Ising model on the cubic lattice of linked octahedra, with J₁, J₂, J₄, J₅ and J₆

The infinite cubic lattice of linked octahedra consists of the integer points (x, y, z) with exactly two coordinates divisible by 3, with metric R² = x² + y² + z². Each site has a spin σ = ±1, and H = Σ J σᵢσⱼ, counting each pair once, with couplings labelled by symmetry class.

class | R² | example | pairs per site
1 | 1 | (1,0,0) to (2,0,0) | 1/2
2 | 2 | (1,0,0) to (0,1,0) | 2
4 | 5 | (2,0,0) to (0,1,0) | 4
5 | 8 | (2,0,0) to (0,2,0) | 2
6 | 9 | (0,1,0) to (3,1,0) | 2

Bound the ground-state energy per site, E₀, for (J₁, J₂, J₄, J₅, J₆) = (6, 3, 1, −1, −1), (−6, 4, −1, −5, 1), (5, 3, 2, 1, 1) and (−3, 1, 2, 1, 1).

With spatial averages C = ⟨σᵢσⱼ⟩, the energy per site is E = (1/2)J₁C₁ + 2J₂C₂ + 4J₄C₄ + 2J₅C₅ + 2J₆C₆. An inequality that holds in every state of a small cluster can be averaged over all the cluster's symmetry images. That makes it a linear constraint on these moments in any configuration, periodic or not. Below, a, b, c, … are the values on a cluster's sites, in order, and brackets give the classes of their pairs. Each step adds a constraint that the last optimum violates, and minimizes E again. The steps were picked from a wider search, with the final certificate known.

For (6, 3, 1, −1, −1), E = 3C₁ + 6C₂ + 4C₄ − 2C₅ − 2C₆. Term by term, E ≥ −17 at the moments (C₁, C₂, C₄, C₅, C₆) = (−1, −1, −1, 1, 1).
On the triangle a (1,0,0), b (2,0,0), c (0,1,0) [ab in class 1; ac in 2; bc in 4], ⟨(a+b+c)²⟩ = 3 + 2C₁ + 2C₂ + 2C₄ ≥ 1, as the sum is odd, so L₁ = 1 + C₁ + C₂ + C₄ ≥ 0. It was −2 at the last optimum; now linear programming gives E ≥ −11 at (1, −1, −1, 1, 1).
On the triangle a (2,0,0), b (0,1,0), c (2,3,0) [ab in 4; bc in 5; ac in 6], (a+b−c)² ≥ 1 gives L₂ = 1 + C₄ − C₅ − C₆ ≥ 0. It was −2; now E ≥ −9 at (−1, −1, 1, 1, 1).
On (1,0,0), (0,1,0), (0,0,1) [all pairs in class 2], (a+b+c)² ≥ 1 gives L₃ = 1 + 3C₂ ≥ 0. It was −2; now E ≥ −19/3 at (−1, −1/3, 1/3, 1, 1/3).
On (1,0,0), (2,0,0), (0,2,0) [ab in 1; ac in 4; bc in 5], (a+b−c)² ≥ 1 gives L₄ = 1 + C₁ − C₄ − C₅ ≥ 0. It was −4/3; now E ≥ −55/9 at (−7/9, −1/3, 1/9, 1/9, 1).
On (1,0,0), (0,1,0), (3,1,0) [ab in 2; ac in 4; bc in 6], (a+b−c)² ≥ 1 gives L₅ = 1 + C₂ − C₄ − C₆ ≥ 0. It was −4/9; now E ≥ −6 at (−2/3, −1/3, 0, 1/3, 2/3).
The certificate is E + 6 = (11/4)L₁ + (7/4)L₂ + L₃ + (1/4)L₄ + (1/4)L₅, in which no term is negative. From above, a search of periodic cells suggests σ = −1 only at (0,0,−1), (0,3,−1), (0,−1,0), (0,1,0), (1,3,0), (0,0,1), (0,3,1), (0,−1,3), (2,0,3), (0,1,3), (1,3,3), (2,3,3), with periods (3,0,0), (0,6,0), (0,0,6) (24-site cell). Per cell 10 of 12, 32 of 48, 48 of 96, 16 of 48 and 8 of 48 pairs are antiparallel, which matches the optimum, so E₀ = −6.
Relative to the ordering energy (a uniformly random configuration’s energy minus this one’s), 6, the gap went 183%, 83%, 50%, 5.6%, 1.9%, 0, and dropping one constraint reopens it to 50% (L₁), 50% (L₂), 33% (L₃), 5.6% (L₄) or 1.9% (L₅). For general couplings the multipliers are (3J₁ + 8J₄ + 8J₅ − 4J₆)/8 on L₁, (8J₄ − J₁ − 8J₅ − 4J₆)/8 on L₂, (4J₂ + 4J₆ − J₁ − 4J₅)/6 on L₃, (J₁ − 8J₄ − 8J₅ + 4J₆)/8 on L₄ and (J₁ − 8J₄ + 8J₅ − 12J₆)/8 on L₅. Varying J₅ alone, the proof holds for −5/4 ≤ J₅ ≤ −3/4. Below −5/4 the structure is beaten by σ = −1 only where y + z ≡ 0 mod 2 (12-site cell), with moments (−1/3, −1/3, −1/3, 1, −1/3).

For (−6, 4, −1, −5, 1), E = −3C₁ + 8C₂ − 4C₄ − 10C₅ + 2C₆. With L₁ to L₅, E ≥ −65/3 at (1, −1/3, 1, 1, −1).
On the sites of L₁, (a−b+c)² ≥ 1 gives L₆ = 1 − C₁ + C₂ − C₄ ≥ 0. It was −4/3; now E ≥ −17 at (1/3, −1/3, 1/3, 1, −1).
On the sites of L₂, (a−b+c)² ≥ 1 gives L₇ = 1 − C₄ − C₅ + C₆ ≥ 0. It was −4/3; now E ≥ −15 at (1, −1/3, −1/3, 1, −1/3).
On the sites of L₄, (a−b+c)² ≥ 1 gives L₈ = 1 − C₁ + C₄ − C₅ ≥ 0. It was −4/3; now E ≥ −43/3 at (1/3, −1/3, 1/3, 1, 1/3).
The certificate is E + 43/3 = (11/6)L₃ + (5/2)L₆ + 2L₇ + (1/2)L₈ + (15/2)(1 − C₅). Take σ = −1 only where z ≡ 0 mod 2 (12-site cell). Per cell 2 of 6, 16 of 24, 16 of 48, 0 of 24 and 8 of 24 pairs are antiparallel, which matches the optimum, so E₀ = −43/3.
Relative to the ordering energy, 43/3, the gap went 51%, 19%, 4.7%, 0, and dropping one constraint reopens it to 26% (L₃), 19% (L₇) or 4.7% (L₈). Dropping just L₆ costs nothing. As C₆ = 1/3 + (1/6)L₃ − (1/2)L₆ + L₇ + (1/2)L₈ − (3/2)(1 − C₅), any configuration within ε of E₀ has 1/3 − (1/5)ε ≤ C₆ ≤ 1/3 + ε.

For (5, 3, 2, 1, 1), E = (5/2)C₁ + 6C₂ + 8C₄ + 2C₅ + 2C₆. With L₁ to L₈, E ≥ −79/6 at (1/3, −1/3, −1, −1, −1).
On (2,0,0), (0,1,0), (0,0,1) [bc in 2; ab, ac in 4], (a+b+c)² ≥ 1 gives L₉ = 1 + C₂ + 2C₄ ≥ 0. It was −4/3; now E ≥ −19/2 at (−1/3, −1/3, −1/3, −1, −1).
On the sites of L₂, (a+b+c)² ≥ 1 gives L₁₀ = 1 + C₄ + C₅ + C₆ ≥ 0. It was −4/3; now E ≥ −41/6 at (−1/3, −1/3, −1/3, −1, 1/3).
On (2,0,0), (0,2,0), (0,0,2) [all pairs in class 5], (a+b+c)² ≥ 1 gives L₁₁ = 1 + 3C₅ ≥ 0. It was −2, but (−1/3, −1/3, −1/3, −1/3, −1/3) still reaches −41/6.
On a (1,0,0), b (2,0,0), c (0,1,0), d (0,2,0), e (0,0,1) [ab, cd in 1; ac, ae, ce in 2; ad, bc, be, de in 4; bd in 5], ⟨(a+b+c+d+e)²⟩ = 5 + 4C₁ + 6C₂ + 8C₄ + 2C₅ ≥ 1, so L₁₂ = 2 + 2C₁ + 3C₂ + 4C₄ + C₅ ≥ 0. It was −4/3; now E ≥ −6 at (0, −1/3, −1/3, 1/3, −1).
On the sites of L₅, (a+b+c)² ≥ 1 gives L₁₃ = 1 + C₂ + C₄ + C₆ ≥ 0. It was −2/3; now E ≥ −31/6 at (1/3, −1/3, −1/3, −1/3, −1/3).
The certificate is E + 31/6 = (1/6)L₃ + (1/2)L₉ + (3/4)L₁₀ + (5/4)L₁₂ + (5/4)L₁₃. Take σ = −1 only at (1,0,−3), (0,0,−2), (0,−1,0), (0,1,0), (0,2,0), (0,4,0), (0,0,1), (0,3,2), (−1,0,3), (1,0,3), (2,0,3), (0,0,5), with periods (3,3,0), (3,−3,0), (3,0,6) (24-site cell). Per cell 4 of 12, 32 of 48, 64 of 96, 32 of 48 and 32 of 48 pairs are antiparallel, which matches the optimum, so E₀ = −31/6.
Relative to the ordering energy, 31/6, the gap went 155%, 84%, 32%, 32%, 16%, 0, and dropping one constraint reopens it to 4.3% (L₉), 6.5% (L₁₀), 32% (L₁₂) or 16% (L₁₃). Dropping just L₃ costs nothing. The simpler choice of σ = −1 only where x + y + z ≡ 0 mod 2 (12-site cell) has moments (−1, 1, −1, 1, −1), so the certificate's nonzero term is L₃ = 4, and it lies (1/6)·4 = 2/3 above the lower bound.

For (−3, 1, 2, 1, 1), E = −(3/2)C₁ + 2C₂ + 8C₄ + 2C₅ + 2C₆. With L₁ to L₁₃, E ≥ −13/2 at (1/3, 1, −1, −1/3, 1/3).
On (2,0,0), (0,2,0), (0,0,1) [ac, bc in 4; ab in 5], (a+b+c)² ≥ 1 gives L₁₄ = 1 + 2C₄ + C₅ ≥ 0. It was −4/3; now E ≥ −37/6 at (1, −1/3, −1/3, −1/3, −1/3).
The certificate is E + 37/6 = (2/3)L₈ + 2L₉ + 2L₁₀ + (2/3)L₁₄ + (5/6)(1 − C₁). Take σ = −1 only at (1,0,−3), (0,−1,0), (0,1,0), (0,2,0), (0,4,0), (0,0,1), (0,0,2), (−1,0,3), (1,0,3), (2,0,3), (0,0,4), (0,0,5), with periods (3,3,0), (3,−3,0), (3,0,6) (24-site cell). Per cell 0 of 12, 32 of 48, 64 of 96, 32 of 48 and 32 of 48 pairs are antiparallel, which matches the optimum, so E₀ = −37/6.
Relative to the ordering energy, 37/6, the gap went 5.4%, 0, and dropping one constraint reopens it to 22% (L₈) or 5.4% (L₁₄). Dropping just L₉ or L₁₀ costs nothing. For general couplings the multipliers are (4J₄ + 2J₆ − 4J₂ − 4J₅)/3 on L₈, 2J₂ on L₉, 2J₆ on L₁₀, (4J₄ + 2J₅ − 4J₂ − 4J₆)/3 on L₁₄ and (8J₂ + 8J₅ − 3J₁ − 8J₄ − 4J₆)/6 on (1 − C₁). Varying J₅ alone, the proof holds for 3/8 ≤ J₅ ≤ 3/2. Below 3/8 the structure is beaten by σ = −1 only where x + y + z ≡ 0 mod 2 (12-site cell), with moments (−1, 1, −1, 1, −1).

The searches whose results were kept took 0.7 s.